A strict-correlation bound on the ground state of three electrons hopping on 12 sites of a honeycomb lattice

A finite lattice model has three spin-polarized electrons, at most one per site. Along two unit vectors at 60°, the sites are A (3,0), B (2,1), C (4,1), D (5,1), E (2,2), F (3,2), G (0,3), H (1,3), J (3,3), K (4,3), L (1,4), M (2,4):

     A
    B   C D
     E F
  G H   J K
     L M

The Coulomb pair energy 100/r is rounded to w = 100, 58, 50, 38, 33, 29, 28, 25, 23 at squared distances r² = 1, 3, 4, 7, 9, 12, 13, 16, 19. A trap 20r² around F gives the rounded site energies v = A 80, B 60, C 20, D 60, E 20, F 0, G 140, H 60, J 20, K 60, L 80, M 60. With n_i counting the particles on site i, the Hamiltonian is Ĥ = T + Σ v_i n_i + W, where W is the total repulsion and T hops with amplitude −t = −15 along the bonds AB, BE, CD, CF, EF, EH, FJ, GH, HL, JK, JM, LM. E₀ is its lowest eigenvalue.

Bounds are rounded outwards (lower ones down, upper ones up). Gaps come from the printed numbers.

The pair energies are
    B  C   D   E   F  G   H   J   K   L   M
A 100 58  38  58  50 33  38  33  28  29  28
B     50  33 100  58 50  58  38  29  38  33
C        100  58 100 29  38  58  50  33  38
D             38  58 23  29  50  58  28  33
E                100 58 100  58  38  58  50
F                    38  58 100  58  50  58
G                       100  33  25  58  38
H                            50  33 100  58
J                               100  58 100
K                                    38  58
L                                       100

Upper bounds. Without hopping, the best configuration (list of occupied sites) is CEJ, with repulsion 58 + 58 + 58 = 174 and site energy 60, so E₀ ≤ 234. A trial vector from diagonalizing 220 states gives E₀ ≤ 183.80, with ⟨n⟩ = A 0.02, B 0.19, C 0.71, D 0.23, E 0.58, F 0.12, G 0.005, H 0.17, J 0.63, K 0.14, L 0.02, M 0.18. Gaps are relative to the 50.20 that hopping gains.

Lower bounds. For any potential u, Ĥ = (T + Σ (v_i + u_i) n_i) + (W − Σ u_i n_i). The first part describes free fermions, and is at least the sum of its lowest filled levels, which are rounded down here. The second is classical, and is at least its minimum over the 220 configurations.
1. Take u = 0. The filled levels sum to −19.52 + 10.63 + 13.08 = 4.19. The classical minimum is 86, at AGK. So E₀ ≥ 90.19 (gap 186%).
2. Take u = −v, which leaves bare hopping. The filled levels sum to −35.34 − 24.28 − 22.16 = −81.78. The classical minimum is 174 + 60 = 234, at CEJ. So E₀ ≥ 152.22 (gap 63%).
3. Take the mean field of the trial occupations, Σ_{j≠i} w_ij ⟨n_j⟩, rounded and shifted: u = (22, 31, 13, 34, 27, 123, 0, 35, 24, 40, 30, 37). The filled levels sum to 26.00 + 34.04 + 37.66 = 97.70. The classical minimum is 136 − 187 = −51, at DFL. So E₀ ≥ 46.70 (gap 273%).
4. Maximize over u, which is Kohn–Sham theory with the strictly correlated functional, and round: u = (13, 26, 53, 25, 54, 84, 0, 26, 57, 25, 17, 29). The filled levels sum to 45.79 + 57.84 + 60.71 = 164.34. The classical minimum is 136 − 126 = 10, at AFM (tied with 11 others). So E₀ ≥ 174.34 (gap 19%).

Before u is rounded, mixtures of the free ground states and of the classical minima share one density, A 0.03, B 0.18, C 0.61, D 0.20, E 0.54, F 0.28, G 0.01, H 0.20, J 0.56, K 0.16, L 0.06, M 0.18 (uncertified; rounding makes them total 3.01). The determinant of the filled levels is itself a trial state, with energy at most 189.5. The gap of 9.46 has two sources: the trial vector lies 3.25 above step 4's sum of levels and 6.21 above its classical minimum. Eight of the vector's likeliest configurations are
configuration | repulsion W | Σu | W − Σu above its minimum | probability
CEJ | 58 + 58 + 58 = 174 | 164 | 0 | 0.261
DEJ | 38 + 50 + 58 = 146 | 136 | 0 | 0.091
BCJ | 50 + 38 + 58 = 146 | 136 | 0 | 0.084
CHJ | 38 + 58 + 50 = 146 | 136 | 0 | 0.082
CEM | 58 + 38 + 50 = 146 | 136 | 0 | 0.081
CEK | 58 + 50 + 38 = 146 | 132 | 4 | 0.060
BDJ | 33 + 38 + 50 = 121 | 108 | 3 | 0.027
BCM | 50 + 33 + 38 = 121 | 108 | 3 | 0.026

Changing the hopping, with u optimized anew and each gap relative to that hopping's gain:
t | E₀ ≥, with u = 0 | E₀ ≥, best u | E₀ ≤ | gap
2 | 125.0 | 231.30 | 232.24 | 53%
5 | 120.6 | 221.09 | 224.71 | 39%
15 | 90.1 | 174.34 | 183.80 | 19%
20 | 70.2 | 149.11 | 160.19 | 15%
50 | −72.8 | −7.74 | 8.38 | 7.1%
200 | −873.9 | −816.23 | −795.56 | 2.0%